Stability against breakup of charges (−2, +3, +3, −2, −2) of masses (5, 1, 1, 1, 1) in a plane

Five point charges move in a continuous plane, with H = Σ pᵢ²/2mᵢ + Σᵢ<ⱼ qᵢqⱼ/rᵢⱼ and ħ = 1. Particles 1 to 5 have charges −2, +3, +3, −2, −2 and masses 5, 1, 1, 1, 1. E is the bottom of the spectrum, at zero total momentum, with identical particles symmetric in space. Labels such as 12 name groups of particles. Is there a bound state, and by how much?

All bounds are rounded outwards (lower ones down, upper ones up). Percentages come from the printed numbers and, except the first trial function's, are rounded down.

By the HVZ theorem the continuum starts at the lowest breakup into two fragments. A trial energy proves binding only against lower bounds on those. A fragment with no attraction counts as 0, and a pair with attraction −g/r and ν = 1/mᵢ + 1/mⱼ has −2g²/ν. Triples are bounded below by a verified local energy (Barta) or by their pairs, and quadruples by a splitting into triples. Upper bounds come from Gaussians or from their own breakups. Rounded outwards:
12, 13: g = 6, ν = 1.2, energy −60
24, 25, 34, 35: g = 6, ν = 2, energy −36
123: [−60.114, −60.000], not shown to be below its pair 12
124, 125, 134, 135: [−69.671, −69.373], at least 15% below its pair 12
234, 235: [−36.069, −36.000], not shown to be below its pair 24
245, 345: [−49.163, −48.904], at least 35% below its pair 24
1234, 1235: [−121.668, −100.704]
1245, 1345: [−74.994, −69.373]
2345: [−88.749, −75.393]

The breakups, up to symmetry, are:
fragments | their charges | energy
245 + 13 | −1, +1 | [−109.163, −108.904]
124 + 35 | −1, +1 | [−105.671, −105.373]
1234 + 5 | +2, −2 | [−121.668, −100.704]
2345 + 1 | +2, −2 | [−88.749, −75.393]
1245 + 3 | −3, +3 | [−74.994, −69.373]
123 + 45 | +4, −4 | [−60.114, −60.000]
234 + 15 | +4, −4 | [−36.069, −36.000]
145 + 23 | −6, +6 | 0
The threshold is in [−121.668, −108.904]. If the lowest breakup has oppositely charged fragments, their 1/r tail binds them. Here every breakup is of that type. So the system is bound whatever a trial function gives.

A first trial function is exp(−Σ aᵢⱼrᵢⱼ²), with a₁₂ = a₁₃ = 13, a₂₄ = a₂₅ = a₃₄ = a₃₅ = 5.0 and the rest zero. Its kinetic energy is Σaν ≈ (2 × 13 × 1.2 + 4 × 5.0 × 2) ≈ 71.2. Each ⟨1/r⟩ is √(2π/Ω), where Ω is the pair's resistance in a network of conductances aᵢⱼ: Ω₁₂ = Ω₁₃ = 0.06020, Ω₁₄ = Ω₁₅ = 0.1385, Ω₂₃ = 0.08696, Ω₂₄ = Ω₂₅ = Ω₃₄ = Ω₃₅ = 0.1217, Ω₄₅ = 0.2000. The potential energy is −12 × 10.22 + 8 × 6.735 + 9 × 8.500 − 24 × 7.185 + 4 × 5.605 ≈ −142.3. The total, about −71.1, is 42% short of −121.668.

Sums of such Gaussians, symmetrized and with every aᵢⱼ locally optimized as a random search adds terms, under a growing cap on their widths, give in ball arithmetic the upper bounds U. Margins are relative, and rounded down.
Gaussians | U | margin below −121.668 | below −108.904 (no proof) | seconds
1 | −94.2 | −22.6% | −13.6% | 0.02
4 | −116.6 | −4.17% | 7.06% | 0.1
12 | −125.6 | 3.23% | 15.3% | 0.7
35 | −127.639 | 4.90% | 17.2% | 2.1
100 | −128.052 | 5.24% | 17.5% | 7.0
300 | −128.111 | 5.29% | 17.6% | 37

U first passes −121.668 with 12 Gaussians. The system is bound, by at least 6.44. A separate splitting of H into triples gives E ≥ −178.08, so the binding energy is at most 69.2.

In the last trial state (⟨1/r⟩ is rounded so as to raise the energy, and ⟨r⟩ is uncertified):
pairs | qᵢqⱼ | ⟨1/r⟩ | ⟨r⟩ | ⟨r⟩ of the pair alone
12, 13 | −6 | 14.474 | 0.148 | 0.100
14, 15 | +4 | 7.3593 | 0.213 | –
23 | +9 | 6.8365 | 0.219 | –
24, 25, 34, 35 | −6 | 9.4326 | 0.206 | 0.167
45 | +4 | 5.8621 | 0.265 | –